Closed-form bounds for 1-phenylhexatriene in the Hubbard model

The molecule is C₁₂H₁₂, with the SMILES C=CC=CC=Cc1ccccc1. Its 12 carbons, numbered in that order, have one π orbital each, and the 12 bonds are 1–2–…–12 and 7–12. The Hamiltonian is H = −t Σ hᵢⱼ + U Σ nᵢ↑nᵢ↓, where hᵢⱼ = Σσ (c†ᵢσ cⱼσ + h.c.) hops along a bond. Here t = 1 and U = 2, so energies are in units of t.

We bracket E₀, the lowest energy of this finite lattice model with 12 π electrons, from the bond graph and its spectrum. Working figures are rounded, while bounds come from interval arithmetic.

Bounds are rounded outwards (lower ones down, upper ones up), and working figures to the nearest. Gaps and percentages come from the printed bounds, and a percentage after “at least” is rounded down.

The graph is bipartite, with the six atoms 1, 3, 5, 7, 9 and 11 on one sublattice and six on the other, so by Lieb's theorem the ground state has spin 0. Its adjacency matrix A has no zero eigenvalues, and the eigenvalues are ±x, where y = x² solves y⁶ − 12y⁵ + 53y⁴ − 108y³ + 104y² − 42y + 4 = 0. So x = 2.1576, 1.7919, 1.4142, 1 (twice) and 0.3658. Dropping the repulsion gives E₀ ≥ −2Σx ≥ −15.460.

At half filling the repulsion equals Σ(nᵢ − 1)². Give each atom all of its repulsion and half of each hop. Its d neighbours act as one orbital with hopping √d/2, so that star's lowest energy is 0.5 − √(0.25 + d). With one of degree 1, 10 of degree 2 and one of degree 3, E₀ ≥ −0.6181 − 10×1.0000 − 1.3028 = −11.9209.

Langer and Mattis's bound splits H − 6 by spin, into two copies of Tσ + 0.5Σsᵢ(nᵢσ − ½), where Tσ is one spin's hopping and sᵢ = 2nᵢ,−σ − 1 = ±1 is conserved. With s the diagonal matrix of those signs, each is at least −½tr√(A² + 0.25 − 0.5(As + sA)). Changing sign on one sublattice reverses only the last term, so by concavity it can be dropped:
E₀ ≥ 6 − tr√(A² + 0.25) ≈ 6 − 2(2.2148 + 1.8604 + 1.5000 + 2×1.1180 + 0.6195) = −10.8614, and the certified bound is E₀ ≥ −10.862.

For upper bounds, let the two spins fill the negative levels of −A with opposite staggered potentials ±Δ. At Δ = 0.2, with ω = √(x² + Δ²), each eigenvalue ±x contributes −x²/ω to the hopping energy and Δ/ω to the total staggered moment.

x | eigenvalues | ω | x²/ω | Δ/ω
2.1576 | 2 | 2.1668 | 2.1484 | 0.0923
1.7919 | 2 | 1.8030 | 1.7809 | 0.1109
1.4142 | 2 | 1.4283 | 1.4002 | 0.1400
1.0000 | 4 | 1.0198 | 0.9806 | 0.1961
0.3658 | 2 | 0.4169 | 0.3210 | 0.4797

The hopping energy is −15.2234, and the moment per atom is m = 0.20252. Each atom's double occupancy is (1 − mᵢ²)/4, and uneven moments only lower the total, so this spin-density wave's repulsion is at most 6(1 − m²) ≈ 5.7539, and E₀ ≤ −9.469. A self-consistent unrestricted determinant reaches −9.503, with |n↑ − n↓| = 0.52 (1), 0.38 (6), 0.36 (3), 0.34 (4), 0.30 (2), 0.28 (5), 0.16 (8, 12), 0.15 (10) and 0.11 (7, 9, 11) on the atoms in brackets.

The free determinant Φ can also be mixed with Σ(nᵢ↑ − ½)(nᵢ↓ − ½)Φ. Φ's bond orders pᵢⱼ = (sign A)ᵢⱼ are 0.864 (1–2), 0.493 (2–3), 0.763 (3–4), 0.521 (4–5), 0.776 (5–6), 0.446 (6–7), 0.595 (7–8), 0.683 (8–9) and 0.655 (9–10) up to symmetry. Before rounding, they have Σp⁴ = 2.5583 over all pairs and Σp³ = 3.5281 over bonds. By Wick's theorem the new state has norm² v = (12 + 2×2.5583)/16 = 1.0698, and lies (15.4590 + 2×3.5281)/(4v) = 5.2615 above Φ. This two-state mixture has about −9.4590 + 2.63075 − √(2.63075² + 4v), and gives E₀ ≤ −10.174.

With the two-state mixture, −10.862 ≤ E₀ ≤ −10.174, a gap of 6.8% of that state's binding energy from separate atoms. A Lanczos vector over 853,776 determinants reaches −10.366, so at least 27% of that gap is on the upper side. Redoing the closed-form constructions at other U, with Δ retuned (to 0, the free determinant, for U ≤ 1), gives:

U | E₀ ≥ | ≤ spin-density wave | ≤ two-state mixture | gap to the best of these
0.5 | −14.059 | −13.959 | −14.009 | 0.36%
1 | −12.845 | −12.459 | −12.655 | 1.5%
4 | −8.111 | −5.603 | −5.731 | 42%
8 | −5.165 | −2.946 | 2.490 | 75%
16 | −2.867 | −1.493 | 18.416 | 92%